Weighted cluster bounds for the spinless t–V model on the decorated triangular lattice at n = 1/2

Spinless fermions move on an infinite two-dimensional lattice with sites A, B, C and D in each cell. Each cell's bonds, with the far end's cell offset in brackets, are A–B, A–C, A–D, B–A(1,0), C–A(0,1), D–A(1,1). Coordination numbers are 6 for A, and 2 for B, C and D.

  H = Σ_bonds [−t T_ij + V q_i q_j],

with T_ij = c†_i c_j + h.c. and q_i = n_i − ½. Here t = 1 and V = 0.5. There are n = 1/2 fermions per site, or 2 per cell, and e is the ground-state energy per site. How well do clusters of 2 to 14 sites bound e from below?

Bounds are rounded outwards (lower ones down, upper ones up), and a tiny safety margin can shift even round values. Unless stated otherwise, gaps and percentages come from the printed numbers.

Single bonds. First write H as a sum of two-site operators h.
  6 per cell (1 = A, 2 = B): h = −T_12 + 0.5 q_1 q_2. With N = 0 to 2 fermions the lowest levels are 0.125, −1.125 and 0.125.
The minima add, so e ≥ 6 × (−1.125)/4 = −1.6875.

Upper bounds come from trial states. Uncorrelated sites, filled at random, have energy 0. A Hartree–Fock state in a tripled cell (densities that differ by up to 0.69 on equivalent sites) gives e ≤ −0.6334. Separate strips holding 8/9 of the bonds, in matrix-product states of bond dimension 50, give e ≤ −0.5975. A gap is the distance from a lower bound to −0.6334, relative to the energy 0.6334 gained over the uncorrelated sites.

Anderson's clusters. Averaging a ground state over the lattice's symmetries keeps its energy and gives equivalent terms equal means. The equivalent sites are B ~ C ~ D. So if a cluster operator h has the same total coefficient, for each type of term, as one cell of H, then 4e = ⟨h⟩, which is at least the lowest level λ of h over all sectors of particle number. Particle–hole symmetry makes a chemical potential unnecessary. A cluster's means refer to the lowest state of h, or to a mixture if there are several. The table gives the lower bound on e when each total is shared equally, and when the shares are optimized. Sites are named by position, so B10 is site B of cell (1,0).
row | sites | shape | bonds | largest sector | equal weights | optimized | gap | seconds
(a) | A00 B00 D00 | path | 2 | 3 | −1.1586 | −1.1586 | 83% | <0.1
(b) | A00 B00 A10 | path | 2 | 3 | −1.1586 | −1.1586 | 83% | <0.1
(c) | A00 B00 C00 D00 | star | 3 | 6 | −0.9376 | −0.9376 | 48% | <0.1
(d) | A00 B00 D00 A10 | path | 3 | 6 | −1.2340 | −1.1586 | 83% | <0.1
(e) | A00 B00 D00 A10 C10 | path | 4 | 10 | −1.1182 | −1.0878 | 72% | <0.1
(f) | A00 B00 D00 A10 A11 | path | 4 | 10 | −1.1182 | −1.0878 | 72% | <0.1
(g) | A00 B00 D00 A10 C10 A11 | 6-ring | 6 | 20 | −1.0878 | −1.0878 | 72% | <0.1
(h) | A00 B00 C00 D00 A01 B01 A11 | 6-ring, one dangling site | 7 | 35 | −1.0123 | −0.9350 | 48% | 0.1
(i) | D00 B01 C10 A11 B11 C11 D11 | star | 6 | 35 | −0.6633 | −0.6633 | 4.7% | <0.1
(j) | A00 B00 C00 D00 A01 B01 C10 A11 | 6-ring, two dangling sites | 8 | 70 | −0.9556 | −0.9149 | 44% | 0.1
(k) | A00 D00 B01 C10 A11 B11 C11 D11 | tree | 7 | 70 | −0.7890 | −0.6618 | 4.5% | 0.1
(l) | A00 B00 C00 D00 A01 B01 A10 C10 A11 | two 6-rings | 10 | 126 | −0.9712 | −0.9141 | 44% | 0.1
(m) | A00 B00 C00 D00 A01 B01 A10 C10 A11 B11 | two 6-rings, one dangling site | 11 | 252 | −0.9263 | −0.8066 | 27% | 0.8
(n) | A00 B00 D00 B01 A10 C10 A11 B11 C11 D11 | 6-ring, four dangling sites | 10 | 252 | −0.8307 | −0.6608 | 4.3% | 0.4
(o) | A00 B00 C00 D00 A01 B01 D01 A10 C10 A11 C11 A12 | three 6-rings | 14 | 924 | −0.9177 | −0.8061 | 27% | 2
(p) | A00 B00 C00 D00 A01 B01 A10 C10 A11 B11 C11 D11 | two 6-rings, three dangling sites | 13 | 924 | −0.8440 | −0.6601 | 4.2% | 2
(q) | A00 B00 C00 D00 A01 B01 D01 A10 C10 A11 B11 C11 D11 A12 | three 6-rings, two dangling sites | 16 | 3432 | −0.8527 | −0.6597 | 4.2% | 9
With equal weights (d), (e), (f), (g), (h), (j), (k), (l), (m), (n), (o), (p) and (q) each lose to some smaller cluster. Optimized, (k) with 8 sites beats every equal-weight row. At equal size, optimized (i) beats (h), (k) beats (j), (n) beats (m) and (p) beats (o) despite having fewer bonds.

Number the sites as listed, from 1. Row (d) has bonds 12 13 24. Its optimized weights round to
  h = −3.05 T_12 − 1.47 T_13 − 1.48 T_24 + 1.34 q_1 q_2 + 0.83 q_1 q_3 + 0.83 q_2 q_4.
With 0, 1, 2, … fermions the lowest levels are about 0.75, −3.90, −4.634, −3.90, 0.75. The proved minimum gives e ≥ −4.6342/4 ≥ −1.1586.

Row (e) has bonds 12 13 24 45. Its optimized weights round to
  h = −4.04(T_12 + T_24)/2 − 1.96(T_13 + T_45)/2 + 1.88(q_1 q_2 + q_2 q_4)/2 + 1.12(q_1 q_3 + q_4 q_5)/2.
The levels are about 0.75, −3.09, −4.351, −4.351, −3.09, 0.75. The proved minimum gives e ≥ −4.3510/4 ≥ −1.0878.

Row (k) has bonds 12 25 35 45 56 57 58. In its certificate, h is the sum over rows of the coefficient times the average of the operators.
operators | equal share | mean at equal shares (uncertified) | optimized coefficient, rounded
T_ij, total −6:
  T_12 | 1/7 | 0.96 | −0.04
  T_25 | 1/7 | 0.27 | −0.84
  T_35, T_45, T_56, T_57, T_58 | 5/7 | 0.42 | −5.12
q_i q_j, total 3:
  q_1 q_2 | 1/7 | −0.23 | −0.02
  q_2 q_5 | 1/7 | −0.03 | 1.48
  q_3 q_5, q_4 q_5, q_5 q_6, q_5 q_7, q_5 q_8 | 5/7 | −0.09 | 1.54
The levels are about 0.75, −2.643, −2.649, −2.622, −2.612, −2.622, −2.649, −2.643, 0.75. The proved minimum gives e ≥ −2.6487/4 ≥ −0.6622. A separate certificate, not shown, has less rounded coefficients, and its own minimum over all particle numbers gives −0.6618. Equal weights let ⟨T_12⟩ exceed ⟨T_25⟩ by 0.69, and the optimum brings both to about 0.40.

Reweighting (k) gains 0.1272, or 82% of its gap at equal weights. By the unrounded bounds of separate runs, reweighting only T_ij gives 88% of that gain and only q_i q_j gives 61%.

The gap 0.0284 of (k) splits among the terms of H by the difference of their uncertified means:
term | coefficient per site | mean in the bound | in the best trial state | part of the gap
T_ij | −1.5 | 0.396 | 0.397 | −0.002
q_i q_j | 0.75 | −0.090 | −0.050 | 0.030

Result: −0.6597 ≤ e ≤ −0.6334, a gap of 4.2%. The lower bound comes from row (q), by a separate certificate that is not shown.